Raising a 2-RDM bound without knowing the answer: two C–H σ bonds and one Ti–C π bond of Ti(CH₂)H⁺ with its C–H3 and C–H4 bonds stretched to 1.65 Å

Ti(CH₂)H⁺, linear at the metal, with its C–H3 and C–H4 bonds stretched from 1.09 to 1.65 Å. Bond lengths in Å: Ti–C 1.87. We keep 6 electrons in 6 localized RHF/def2-SVP orbitals, and freeze the other 24. Filled in the mean field: 1 = σ(C–H3), 2 = σ(C–H4), 3 = π(Ti–C). Empty: 4 = π*(Ti–C), 5 = σ*(C–H3), 6 = σ*(C–H4).

H = Σ h_pq E_pq + ½ Σ (pq|rs)(E_pq E_rs − δ_qr E_ps), where E_pq = a_p†a_q + b_p†b_q, and a and b annihilate up and down electrons. Our bounds are for this finite model, defined by these rounded integrals, with h_pq = h_qp, (pq|rs) = (qp|rs) = (rs|pq) and all others zero. Repulsion integrals under 5 were replaced by their mean field. All energies are in millihartree.
h11 = −2409, h22 = −2409, h33 = −2165, h44 = −2293, h55 = −2019, h66 = −2019, h12 = −68, h15 = −307, h16 = −10, h25 = −10, h26 = −307, h34 = 211, h56 = 11
(11|11) = 514, (11|22) = 336, (11|33) = 269, (11|44) = 384, (11|55) = 512, (11|66) = 328, (22|22) = 514, (22|33) = 269, (22|44) = 384, (22|55) = 328, (22|66) = 512, (33|33) = 498, (33|44) = 402, (33|55) = 256, (33|66) = 256, (44|44) = 508, (44|55) = 377, (44|66) = 377, (55|55) = 559, (55|66) = 324, (66|66) = 559
(12|12) = 16, (13|13) = 5, (14|14) = 20, (15|15) = 158, (16|16) = 14, (23|23) = 5, (24|24) = 20, (25|25) = 14, (26|26) = 158, (34|34) = 125, (45|45) = 18, (46|46) = 18, (56|56) = 14
(11|12) = 16, (11|15) = 12, (11|25) = 18, (11|26) = 93, (11|34) = −79, (22|12) = 16, (22|15) = 93, (22|16) = 18, (22|26) = 12, (22|34) = −79, (33|15) = 61, (33|16) = −8, (33|25) = −8, (33|26) = 61, (33|34) = 89, (33|56) = −12, (44|12) = 12, (44|15) = 117, (44|26) = 117, (44|34) = −61, (44|56) = −8, (55|12) = 12, (55|15) = −27, (55|25) = 17, (55|26) = 95, (55|34) = −83, (66|12) = 12, (66|15) = 95, (66|16) = 17, (66|26) = −27, (66|34) = −83
(12|15) = 10, (12|16) = 13, (12|25) = 13, (12|26) = 10, (12|34) = −6, (12|56) = 12, (13|14) = −9, (13|45) = −8, (14|24) = 8, (14|35) = −7, (14|45) = 18, (14|46) = 6, (15|16) = 6, (15|26) = 46, (15|34) = −35, (15|56) = −5, (16|25) = 11, (16|56) = 12, (23|24) = −9, (23|46) = −8, (24|36) = −7, (24|45) = 6, (24|46) = 18, (25|26) = 6, (25|56) = 12, (26|34) = −35, (26|56) = −5, (35|45) = −8, (36|46) = −8, (45|46) = 5

We want a good lower bound on the energy E of the lowest singlet, and will compare with a trial state only at the end. The variational 2-RDM (two-electron reduced density matrix) lower bound, or bootstrap, is a semidefinite program. Its unknowns are the one- and two-body moments (expectation values), and it minimizes ⟨H⟩ under conditions that the true state meets. The moments that it finds, the minimizer, need not be those of any state. They can be taken real, and averaged over spin rotations and the changes of orbitals' signs that leave H unchanged. We start with the sum rules ⟨N⟩ = 6, ⟨E_pq N⟩ = 6⟨E_pq⟩ and ⟨S²⟩ = 0, and with ⟨O†O⟩ ≥ 0 for every O that removes two electrons (the P condition), adds two (Q) or moves one (G). At each step we try further conditions, going on to larger ones, up to a limit, if none gains much. We shortlist them by their results, and from that list keep the cheapest that gains at least nine tenths as much as the best.

For orbital 1, say, α1 = a1†a1, β1 = b1†b1, α1′ = 1 − α1, n1 = E11, m1 = 2 − n1, S1 is its spin, and z1 and d1 project on zero and double occupation. Numbers are computed in floating point unless they are called proved. Proved bounds are rounded outwards. Unproved energies and gains can be off by 1 in their last digit, as we round them so that they add up. Working uses the printed numbers, an expectation value given without working uses the unrounded moments, and a 0 may be a small number rounded.

Step 1. P, Q and G give −9112.833. We show a few of the moments, rounded, in units of 10⁻⁴.
moment | meaning | minimizer
n4 | electrons in π*(Ti–C) | 1754
m3 | holes in π(Ti–C) | 1735
m1 | holes in σ(C–H3) | 963
m3n4 | holes in π(Ti–C) times electrons in π*(Ti–C) | 3118
m1n5 | holes in σ(C–H3) times electrons in σ*(C–H3) | 1860
m2n6 | holes in σ(C–H4) times electrons in σ*(C–H4) | 1860
S3·S4 | spin correlation of π(Ti–C) and π*(Ti–C) | −254
S1·S5 | spin correlation of σ(C–H3) and σ*(C–H3) | −33
S2·S6 | spin correlation of σ(C–H4) and σ*(C–H4) | −33
E43² | a pair from π(Ti–C) to π*(Ti–C) | −4844
E51² | a pair from σ(C–H3) to σ*(C–H3) | −3990
E62² | a pair from σ(C–H4) to σ*(C–H4) | −3990

Erdahl's T1 condition is ⟨O†O + OO†⟩ ≥ 0 for any sum O of products of three annihilators. The three-body terms cancel. T2 is like T1, but for products of a creator followed by two annihilators. The negative eigenvalues of the whole T1 matrix, over spin orbitals, add up to −3995 in those units, with most weight on products of the orbitals 134 (7%), 234 (7%), 145 (7%) and 246 (7%). Those of T2 add up to −19609, led by 4†34 (4%), 3†15 (3%), 3†26 (3%) and 4†15 (3%).

To find the numbered tests, we scan thousands of simple inequalities at the minimizer, and pick a few that it breaks, favouring short ones with a large estimated gain.

(1) This tests the amplitude for moving two electrons from σ(C–H3) and π*(Ti–C) to π(Ti–C) and σ*(C–H3) with the T1 operators u = a1a4b5, v = b1a3a5 and w = a1b1a4, writing (u,v) for ⟨u†v + vu†⟩.
(u,u) = ⟨α1α4β5 + α1′α4′β5′⟩ = ⟨α1′ − α1′α4 − α1′β5 + α4β5⟩ = 481 − 127 − 454 + 131 = 31
(v,v) = ⟨β1α3α5 + β1′α3′α5′⟩ = ⟨α5 + β1′α3′ − β1′α5 − α3′α5⟩ = 477 + 121 − 454 − 108 = 36
(w,w) = ⟨α1β1α4 + α1′β1′α4′⟩ = ⟨α4 + α1′β1′ − α1′α4 − β1′α4⟩ = 877 + 458 − 127 − 136 = 1072
(u,v) = 0
(u,w) = ⟨b5†b1α1′ − b5†b1α4⟩ = 74 − (−121) = 195
(v,w) = ⟨−a3†a5†a4a1⟩ = −228
For O = 3u − 3v − w, (O,O) = 9(31) + 9(36) + 1072 − 18(0) − 6(195) + 6(−228) = −863, which is impossible.

(2) This tests the amplitude for moving two electrons from σ(C–H3) and π*(Ti–C) to π(Ti–C) and σ*(C–H3) with the T2 operators u = b4†a3a4, v = b5†a1a4 and w = b6†a2a4.
(u,u) = ⟨α3α4β4′ + α3′α4′β4⟩ = ⟨α4 − α3′α4 + α3′β4 − α4β4⟩ = 877 − 864 + 695 − 706 = 2
(v,v) = ⟨α1α4β5′ + α1′α4′β5⟩ = ⟨α4 − α1′α4 + α1′β5 − α4β5⟩ = 877 − 127 + 454 − 131 = 1073
(w,w) = ⟨α2α4β6′ + α2′α4′β6⟩ = ⟨α4 − α2′α4 + α2′β6 − α4β6⟩ = 877 − 127 + 454 − 131 = 1073
(u,v) = ⟨−a3†b5†b4a1⟩ = −225
(u,w) = ⟨−a3†b6†b4a2⟩ = −225
(v,w) = ⟨−a1†b6†b5a2⟩ = 178
For O = 6u + v + w, (O,O) = 36(2) + 1073 + 1073 + 12(−225) + 12(−225) + 2(178) = −2826, which is impossible.

T2′ extends T2 by letting each of its two squares add its own single annihilators, on any of the same orbitals, to O. Braces limit O to some orbitals. Three sets in braces give the orbitals for each of O's three factors. Doublet or quartet limits O to that spin. We can ask that a few orbitals have a positive reduced density matrix, with only the electron numbers and spins that the other orbitals can complete. Its higher moments are new unknowns, shared with any other condition on those orbitals.
A condition's cost is its number of Lagrange multipliers: one for an equation or inequality, and r(r + 1)/2 for each spin block with r rows, which makes 2034 for P, Q and G. Its least eigenvalue is that of its matrix at the current minimizer, in the moments' units, with a row for each distinct product of operators. Its gain is the rise in the bound when we add it and solve again. A density matrix has a row for each allowed state. Higher moments are chosen to make the least eigenvalue as large as possible, even where kept conditions share them.
To search for good orbitals for a type of condition, we estimate the gains of many choices, solve with up to three of the most promising, and list the best. Other candidates may just take the orbitals of a numbered test. In all we solve with 13 conditions, and list 7.
condition | cost | least eigenvalue | gain
(1) with any coefficients | 6 | −47 | 0.750
(2) with any coefficients | 6 | −75 | 0.845
doublet T2 on {1,5}†{3,4}{3,4} | 36 | −101 | 1.122
T2′ on {1,2}†{2}{6} | 58 | −16 | 0.035
density matrix of {1,4,5} | 105 | −5.6 | 0.878
T2 on {4,5,6}†{4}{1,2,3} | 216 | −75 | 0.850
T1 on {1,3,4,5} | 220 | −100 | 1.774
We keep T1 on {1,3,4,5}, and the bound rises to −9111.059.

Step 2. From here on we mostly pick moments that have changed a lot, or that a test below depends on.
moment | meaning | last minimizer | minimizer
d5 | σ*(C–H3) doubly occupied | 449 | 402
m1n6 | holes in σ(C–H3) times electrons in σ*(C–H4) | 367 | 388
m3n5 | holes in π(Ti–C) times electrons in σ*(C–H3) | 446 | 151
n4n5 | electrons in π*(Ti–C) times electrons in σ*(C–H3) | 503 | 209
E42E63 | electrons from σ(C–H4) to π*(Ti–C) and from π(Ti–C) to σ*(C–H4) | 854 | 775

The negative eigenvalues of T2 add up to −13327, led by 3†26 (4%), 4†26 (4%), 2†24 (3%) and 6†26 (3%).

(3) X = m1 − n5, or 2 less the electrons in σ(C–H3) and σ*(C–H3), takes integer values, so X² ≥ X.
⟨X⟩ = ⟨m1 − n5⟩ = 962 − 912 = 50
⟨X²⟩ = ⟨m1 + n5 + 2 z1 + 2 d5 − 2 m1n5⟩ = 962 + 912 + 2(427) + 2(402) − 2(1756) = 20
⟨½X(X − 1)⟩ = ½(20) − ½(50) = −15, which is impossible.

(4) This tests the amplitude for moving two electrons from σ(C–H4) and σ*(C–H3) to σ(C–H3) and σ*(C–H4) with the T1 operators u = b1a2a6, v = a2b2a5 and w = a3b3a6.
(u,u) = ⟨β1α2α6 + β1′α2′α6′⟩ = ⟨α6 + β1′α2′ − β1′α6 − α2′α6⟩ = 476 + 103 − 100 − 475 = 4
(v,v) = ⟨α2β2α5 + α2′β2′α5′⟩ = ⟨α5 + α2′β2′ − α2′α5 − β2′α5⟩ = 456 + 454 − 80 − 84 = 746
(w,w) = ⟨α3β3α6 + α3′β3′α6′⟩ = ⟨α6 + α3′β3′ − α3′α6 − β3′α6⟩ = 476 + 642 − 101 − 110 = 907
(u,v) = ⟨−a6†b1†b2a5⟩ = 164
(u,w) = ⟨−a3†b3†b1a2⟩ = −94
(v,w) = 0
For O = 12u − 2v + w, (O,O) = 144(4) + 4(746) + 907 − 48(164) + 24(−94) − 4(0) = −5661, which is impossible.

We solve with 13 conditions, and list 8.
condition | cost | least eigenvalue | gain
(4) alone | 1 | – | 0.496
(3) alone | 1 | – | 0.083
(3) for every choice of orbitals | 15 | – | 0.083
doublet T2 on {1,5}†{3,4}{3,4} | 36 | 3.9 | 0.000
density matrix of {2,4,6} | 105 | −4.9 | 0.712
doublet T2 on {2,6}†{2,6}{3,4} | 136 | −131 | 1.066
density matrices of {2,3,6}, {2,4,6} and {2,5,6} | 315 | −4.9 | 0.933
T2′ on {2,4,6}†{6}{2,3,4} | 396 | −136 | 1.080
The last addition has cut the gain of doublet T2 on {1,5}†{3,4}{3,4} from 1.122 to 0.000. We keep doublet T2 on {2,6}†{2,6}{3,4}, and the bound rises to −9109.993.

Step 3.
moment | meaning | last minimizer | minimizer
n6 | electrons in σ*(C–H4) | 951 | 914
S2·S3 | spin correlation of σ(C–H4) and π(Ti–C) | −19 | −61
S4·S6 | spin correlation of π*(Ti–C) and σ*(C–H4) | −21 | −64
S5·S6 | spin correlation of σ*(C–H3) and σ*(C–H4) | −6 | 7
E42² | a pair from σ(C–H4) to π*(Ti–C) | −754 | −968

The negative eigenvalues of T2 add up to −10656, led by 4†26 (4%), 3†26 (4%), 2†34 (3%) and 4†15 (3%).

(5) This tests the amplitude for moving two electrons from σ(C–H4) and σ*(C–H3) to σ(C–H3) and σ*(C–H4) with the T2 operators u = a5†a2a6, v = b5†a2b6 and w = b1†a2b2.
(u,u) = ⟨α2α5′α6 + α2′α5α6′⟩ = ⟨α6 + α2′α5 − α2′α6 − α5α6⟩ = 457 + 99 − 455 − 85 = 16
(v,v) = ⟨α2β5′β6 + α2′β5β6′⟩ = ⟨β6 + α2′β5 − α2′β6 − β5β6⟩ = 457 + 94 − 425 − 85 = 41
(w,w) = ⟨β1′α2β2 + β1α2′β2′⟩ = ⟨β1′ − β1′α2′ − β1′β2′ + α2′β2′⟩ = 480 − 108 − 109 + 424 = 687
(u,v) = ⟨a5†b6†b5a6⟩ = −4
(u,w) = ⟨a6†b1†b2a5⟩ = −155
(v,w) = ⟨b1†b6†b5b2⟩ = −199
For O = 2u + 2v + w, (O,O) = 4(16) + 4(41) + 687 + 8(−4) + 4(−155) + 4(−199) = −533, which is impossible.

We solve with 10 conditions, and list 5.
condition | cost | least eigenvalue | gain
(5) with any coefficients | 6 | −60 | 0.455
density matrices of {2,3,4}, {2,3,6}, {2,4,6} and {3,4,6} | 420 | −3.9 | 0.692
density matrix of {1,2,5,6} | 860 | −3.5 | 2.724
T2′ on {1,5}†{1,2,5,6}{1,2,5,6} | 898 | −126 | 1.498
doublet T2 on {1,2,6}†{1,2,5}{1,5,6} | 903 | −107 | 1.387
We keep the density matrix of {1,2,5,6}, and the bound rises to −9107.269.

Step 4.
moment | meaning | last minimizer | minimizer
m1m2 | holes in σ(C–H3) times holes in σ(C–H4) | 434 | 127
m2n4 | holes in σ(C–H4) times electrons in π*(Ti–C) | 386 | 249
S1·S2 | spin correlation of σ(C–H3) and σ(C–H4) | 1 | −49
E21n4 | an electron from σ(C–H3) to σ(C–H4), times electrons in π*(Ti–C) | −200 | −134
E62E34 | electrons from σ(C–H4) to σ*(C–H4) and from π*(Ti–C) to π(Ti–C) | −526 | −468

The negative eigenvalues of T1 add up to −790, led by 234 (10%), 345 (9%), 346 (8%) and 334 (8%). Those of T2 add up to −3707, led by 4†34 (6%), 2†34 (5%), 6†34 (5%) and 3†34 (5%).

(6) This tests the amplitude for moving a pair from σ(C–H4) to π*(Ti–C) with the T2 operators u = b2†a3a4, v = b1†a3a4, w = b3†a1a3 and x = b4†a2a3.
(u,u) = ⟨β2′α3α4 + β2α3′α4′⟩ = ⟨α3′ − β2′α3′ + β2′α4 − α3′α4⟩ = 14
(v,v) = ⟨β1′α3α4 + β1α3′α4′⟩ = ⟨α3′ − β1′α3′ + β1′α4 − α3′α4⟩ = 15
(w,w) = ⟨α1α3β3′ + α1′α3′β3⟩ = ⟨β3′ + α1′α3′ − α1′β3′ − α3′β3′⟩ = 171
(x,x) = ⟨α2α3β4′ + α2′α3′β4⟩ = ⟨1 − α2′ − α3′ − β4 + α2′α3′ + α2′β4 + α3′β4⟩ = 8644
(u,v) = ⟨b2†b1α3′ − b2†b1α4⟩ = 6
(u,w) = ⟨a4†b3†b2a1⟩ = −41
(u,x) = ⟨a4†b4†b2a2⟩ = −327
(v,w) = ⟨a4†b3†b1a1⟩ = −23
(v,x) = ⟨a4†b4†b1a2⟩ = −249
(w,x) = ⟨−a1†b4†b3a2⟩ = −11
For O = 18u + 9v + 5w + x, (O,O) = 324(14) + 81(15) + 25(171) + 8644 + 324(6) + 180(−41) + 36(−327) + 90(−23) + 18(−249) + 10(−11) = −5200, which is impossible.

Three-positivity is ⟨O†O⟩ ≥ 0 for every O with terms of degree one and three, with the three-body moments as new unknowns.
We solve with 16 conditions, and list 10.
condition | cost | least eigenvalue | gain
density matrices of {2,3,4}, {2,4,6} and {3,4,6} | 315 | −1.5 | 0.190
density matrix of {1,2,3,4} | 860 | −1.1 | 0.866
T2′ on {1,5}†{1,2,5,6}{1,2,5,6} | 898 | 1.5 | 0.000
T2′ on {2,4,6}†{3,4}{2,3,4,6} | 1110 | −25 | 0.318
doublet T2 on {2,4,5,6}†{3,4}{1,2,3,4} | 1176 | −31 | 0.495
density matrices of {1,2,3,4} and {2,3,4,6} | 1720 | −1.2 | 1.394
T2 on {2,4,5,6}†{1,3,4}{2,3,4} | 1896 | −33 | 0.515
all of T1 | 2695 | −51 | 1.344
three-positivity on {1,2,3,4} | 5732 | −19 | 0.668
T2′ on {1,2,3,4}†{1,2,3,4}{1,2,3,4,6} | 6491 | −55 | 0.992
We keep the density matrices of {1,2,3,4} and {2,3,4,6}, and the bound rises to −9105.875.

Step 5.
moment | meaning | last minimizer | minimizer
S1·S2 | spin correlation of σ(C–H3) and σ(C–H4) | −49 | −38
S1·S4 | spin correlation of σ(C–H3) and π*(Ti–C) | 19 | 7
S3·S5 | spin correlation of π(Ti–C) and σ*(C–H3) | 18 | 9
E51E34 | electrons from σ(C–H3) to σ*(C–H3) and from π*(Ti–C) to π(Ti–C) | −454 | −427
E62E34 | electrons from σ(C–H4) to σ*(C–H4) and from π*(Ti–C) to π(Ti–C) | −468 | −396

The negative eigenvalues of T1 add up to −409, led by 134 (10%), 345 (9%), 234 (8%) and 346 (8%). Those of T2 add up to −1942, led by 4†34 (6%), 1†34 (4%), 3†34 (4%) and 2†34 (4%).

We solve with 7 conditions, and list 5.
condition | cost | least eigenvalue | gain
density matrices of {1,3,5}, {1,3,6}, {1,4,5} and {1,4,6} | 420 | 0.10 | 0.026
density matrix of {1,3,4,5} | 860 | −0.28 | 0.397
all of T1 | 2695 | −38 | 0.484
three-positivity on {1,3,4,5} | 5732 | −3.5 | 0.305
T2 on {1,2,3,4,5,6}†{3,4}{1,2,3,4,5,6} | 8745 | −48 | 0.892
We keep T2 on {1,2,3,4,5,6}†{3,4}{1,2,3,4,5,6}, and the bound rises to −9104.983.

We stop here, at our limit of five steps.

How much is still missing? The bound has risen by 7.850, while the sum of T2's negative eigenvalues, in units of 10⁻⁴, has gone from −19609 to −376. But that sum can't see what T2 itself misses, so a small one doesn't mean a small gap. To know, we need an upper bound.
A configuration lists the number of electrons in each orbital. The upper bound comes from a trial state, here the lowest singlet eigenvector, at −9104.091. Its main configurations, with their weights rounded down, are 222000 82.9%, 220200 5.2%, 022020 3.1%, 202002 3.1%, 221100 2.5%, 121110 0.59%. So the gap was 8.742 and is now 0.892, with 90% of it closed.

These five additions cost 11681. Leaving out each addition in turn would lose 0.000, 0.000, 2.198, 0.312 and 0.892. So T1 on {1,3,4,5}, for one, could now be dropped. For comparison, P, Q and G would leave 2.190 with all of T1 at a cost of 2695, or 0.503 with all of T2′ at a cost of 30201.

For the conditions that we kept, the Lagrange multipliers write H as a constant plus terms with nonnegative expectation values (a sum-of-squares certificate, too long to print). Rounding them and the trial state, checking in exact arithmetic and rounding the result outwards proves −9104.984 ≤ E ≤ −9104.090.
Evaluating the certificate in the trial state shows where the remaining gap is, rounded so as to add up: 0.046 in P, 0.019 in Q, 0.344 in G, 0.003 in T1 on {1,3,4,5}, 0.209 in the density matrix of {1,2,5,6}, 0.086 in the density matrices of {1,2,3,4} and {2,3,4,6} and 0.185 in T2 on {1,2,3,4,5,6}†{3,4}{1,2,3,4,5,6}. The other condition has under 0.001.